Two electrons in a prolate quantum dot

Two electrons in a trap with frequencies 3, 3 and 1 have the relative Hamiltonian H = p² + ¼[9(x² + y²) + z²] + λ/r on ℝ³, in oscillator units, with λ = 4. E₁ ≤ E₂ ≤ … are its singlet levels that are even in z, with angular momentum 2 about that axis.

Bounds, including ρ, are rounded outwards (lower ones down, upper ones up). Gaps come from the printed numbers.

At λ = 0, the levels (i + ½) + 3(j + 1), with i even and j = 2, 4, …, begin with 9.5 at (0, 2), 11.5 at (2, 2), 13.5 at (4, 2), 15.5 at (0, 4), 15.5 at (6, 2) and 17.5 at (2, 4). The tangent 4/r ≥ 6/2.13 − 2r²/2.13³ takes 0.82785 off each squared trap frequency, leaving modes 0.4149 and 2.8587. So E₁ ≥ 11.600 from 2.8169 + 0.5 × 0.4149 + 3 × 2.8587 and E₂ ≥ 12.430 from 2.8169 + 2.5 × 0.4149 + 3 × 2.8587.

Trial functions are rᵏ Y(l, m = 2) exp(−0.425r²), with θ the angle from the z axis and |l| ≤ k ≤ D. H sends rᵏ to [l(l + 1) − k(k + 1)]rᵏ⁻² + λrᵏ⁻¹ + (1.7k + 2.55)rᵏ + (1.5275 − 2 cos²θ)rᵏ⁺², and between l = 2, 4 and 6, cos²θ has diagonal 1/7, 31/77, 5/11 and couplings √(4/147) and √(224/4719).

Levels rise with λ, and if Eₙ₊₁ ≥ ρ, a state with mean η < ρ and variance σ² proves Eₙ ≥ η − σ²/(ρ − η). So start from E₆ ≥ 17.5, and raise λ while the Ritz value of E₅ (D = 28) stays under that.
λ | Ritz values just below η | η − σ²/(ρ − η) | from here on
3.4 | 11.61, 13.02, 14.78, 16.64 | 17.4416 − (3.4×10⁻⁶)/(17.5 − 17.4416) | E₅ ≥ 17.441
4 | 11.95, 13.29, 15.00 | 16.8430 − 0.00021/(17.441 − 16.8430) | E₄ ≥ 16.842

At λ = 4, take ρ = 16.842. On the lowest three Ritz vectors, each negative eigenvalue μ of H − ρ against (H − ρ)² gives one of Lehmann's lower bounds ρ + 1/μ, from E₃ down. E₁'s gap is relative to its Coulomb shift 2.45.
D | functions | E₃ | E₂ | E₁ | σ² for E₁ | gap | time
4 | 4 | [12.33, 18.83] | [10.32, 15.12] | ≤ 12.262 | 2.0 | – | 7 ms
6 | 9 | [13.10, 17.43] | [11.80, 13.91] | ≤ 12.031 | 0.68 | – | 8 ms
8 | 16 | [13.58, 15.99] | [11.97, 13.49] | [10.29, 11.97] | 0.23 | 69% | 10 ms
12 | 36 | [14.42, 15.14] | [13.214, 13.299] | [11.9450, 11.9481] | 0.012 | 0.13% | 20 ms
16 | 64 | [14.928, 15.013] | [13.2832, 13.2862] | [11.947362, 11.947429] | 0.00032 | 0.0027% | 30 ms
24 | 144 | [15.00395, 15.00410] | [13.2857562, 13.2857580] | [11.947417467, 11.947417486] | 8.7×10⁻⁸ | 7.8×10⁻⁷% | 90 ms
For E₁ alone, ρ = 12.430 would have served too. E₁'s trial state has weights 0.6848, 0.2432, 0.0591, 0.0109, 0.0017, 0.0002 in l = 2, 4, 6, 8, 10, 12, and under 0.0001 in each other l.